Lower bounds from smaller clusters, for charges (+2, +2, −2, −1, −1) of masses (3, 3, 2, 1, 1)

Five point charges move in continuous three-dimensional space, with H = Σ pᵢ²/2mᵢ + Σᵢ<ⱼ qᵢqⱼ/rᵢⱼ and ħ = 1. Particles 1 to 5 have charges +2, +2, −2, −1, −1 and masses 3, 3, 2, 1, 1. E is the bottom of the spectrum, at zero total momentum, with identical particles symmetric in space. Labels such as 13 name groups of particles. Bound E by splitting H.

Bounds are rounded outwards (lower ones down, upper ones up). Gaps, and percentages of them, come from the printed numbers.

If H is split into pieces, E is at least the sum of their ground energies. An attraction −g/r with kinetic energy νk²/2, where the momentum k is conjugate to the separation, has the ground energy −g²/(2ν). An isolated pair has ν = 1/mᵢ + 1/mⱼ:
attracting pairs | g | ν | energy alone
13, 23 | 4 | 5/6 | −9.6
14, 15, 24, 25 | 2 | 4/3 | −1.5

Drop the repulsions (12, 34, 35, 45) and divide each particle's kinetic energy equally among its attractions. Rounded down, the pairs get ν₁₃ = ν₂₃ = 0.3611; ν₁₄ = ν₁₅ = ν₂₄ = ν₂₅ = 11/18, so E ≥ −½[2 × 16/0.3611 + 4 × 4/(11/18)] ≥ −57.400. Better, particle 1 gives all to 13; 2 gives all to 23; 3 gives 0.5 to 13 and 0.5 to 23; 4 gives 0.5 to 14 and 0.5 to 24; 5 gives 0.5 to 15 and 0.5 to 25. Then ν₁₃ = ν₂₃ = 7/12; ν₁₄ = ν₁₅ = ν₂₄ = ν₂₅ = 0.5, and E ≥ −½[2 × 16/(7/12) + 4 × 4/0.5] ≥ −43.429.

At zero total momentum p₁ can be eliminated, and any combination Σcₙpₙ with cⱼ − cᵢ = 1 (and c₁ = 0) is conjugate to the separation of i and j. A semidefinite program picks
k₁₃ = 0.638p₂ + p₃ + 0.444p₄ + 0.444p₅, ν₁₃ = 0.715
k₁₄ = 0.175p₂ + 0.121p₃ + p₄ + 0.145p₅, ν₁₄ = 0.683
k₁₅ = 0.175p₂ + 0.121p₃ + 0.145p₄ + p₅, ν₁₅ = 0.683
k₂₃ = −0.638p₂ + 0.362p₃ − 0.195p₄ − 0.195p₅, ν₂₃ = 0.715
k₂₄ = −0.175p₂ − 0.053p₃ + 0.825p₄ − 0.029p₅, ν₂₄ = 0.683
k₂₅ = −0.175p₂ − 0.053p₃ − 0.029p₄ + 0.825p₅, ν₂₅ = 0.683
To three decimals, Σνk² is 0.666p₂² + 0.833p₃² + 1.331p₄² + 1.331p₅² + 0.665p₂·p₃ + 0.666p₂·p₄ + 0.666p₂·p₅ + 0.666p₃·p₄ + 0.666p₃·p₅ + 0.667p₄·p₅, and twice the kinetic energy is 0.667p₂² + 0.833p₃² + 1.333p₄² + 1.333p₅² + 0.667p₂·p₃ + 0.667p₂·p₄ + 0.667p₂·p₅ + 0.667p₃·p₄ + 0.667p₃·p₅ + 0.667p₄·p₅. Unrounded, the latter minus the former is positive semidefinite. So E ≥ −½[2 × 16/0.715 + 4 × 4/0.683] ≥ −34.091.

A triple can also keep part of a repulsion. Each takes a positive part of the kinetic form, which fixes its three ν (rounded here, with their shares of the isolated values; the rest of each is spent in triples that lack that pair). Its energy is at least inf (hφ)/φ for its Hamiltonian h and any φ > 0 (Barta). Here log φ is a polynomial of 255 terms in compactified distances, and Bernstein expansions verify the infimum. With optimized shares:
134 (and likewise 135, 234, 235): potential −0.56/r₁₃ − 1.08/r₁₄ + 1/r₃₄, with ν₁₃ = 0.1284 (15%), ν₁₄ = 0.4573 (34%), ν₃₄ = 0.1274 (8.5%). Its pair 14 alone would have −1.275, and the triple is above −1.2848.
145 (and likewise 245): potential −0.46/r₁₄ − 0.46/r₁₅ + 0.5/r₄₅, with ν₁₄ = 0.2091 (16%), ν₁₅ = 0.2091 (16%), ν₄₅ = 0.1406 (7.0%). Its pair 14 alone would have −0.5060, and the triple is above −0.5138.
123: potential −2.88/r₁₃ − 2.88/r₂₃ + 3.28/r₁₂, with ν₁₃ = 0.5683 (68%), ν₂₃ = 0.5683 (68%), ν₁₂ = 0.1204 (18%). Its pair 13 alone would have −7.298, and the triple is above −7.3727.
124 (and likewise 125): potential −0.46/r₁₄ − 0.46/r₂₄ + 0.36/r₁₂, with ν₁₄ = 0.3315 (25%), ν₂₄ = 0.3315 (25%), ν₁₂ < 0.0001. Its pair 14 alone would have −0.3192, and the triple is above −0.4646.
So E ≥ −4 × 1.2848 − 2 × 0.5138 − 7.3727 − 2 × 0.4646 ≥ −14.469.

From above, 300 correlated Gaussians give E ≤ −12.370, in ball arithmetic. Relative to that energy:
pieces | E ≥ | gap | seconds
pairs, equal shares | −57.400 | 364% | –
pairs, tuned shares | −43.429 | 251% | –
pairs, mixed momenta | −34.091 | 176% | 0.03
triples | −14.469 | 17% | 89
Thus −14.469 ≤ E ≤ −12.370, from the row for triples. Triples close 90% of the gap that pairs leave.

The rest is uncertified. The triples' own trial energies add up to −14.327, so up to about 6.8% of their gap comes from bounding them, and the rest from the splitting. With the repulsions dropped, the best triples would give about −33.1. In the Gaussian state the repulsion is 6.60 (12), 4.24 (34, 35) and 0.747 (45), or 53% of the pairs' gap of 21.721. Each triple's mean in that state exceeds its bound. The last column is the loss, relative to |E|, of the best splitting without that triple and its copies.
triple | mean | excess, over all copies | loss without it
134 (×4) | −1.0255 | 1.0372 | 39%
145 (×2) | −0.3709 | 0.2858 | 4.4%
123 | −7.1301 | 0.2426 | 65%
124 (×2) | −0.1985 | 0.5322 | 5.9%

The relaxations' optimal ⟨1/r⟩, beside the Gaussian state's:
pairs | coupling | pairs' optimum | triples' optimum | Gaussians
12 | +4 | dropped | 0.90 | 1.65
13, 23 | −4 | 5.59 | 3.1 | 3.37
14, 15, 24, 25 | −2 | 2.93 | 1.3 | 1.17
34, 35 | +2 | dropped | 0.61 | 1.06
45 | +1 | dropped | 0.43 | 0.747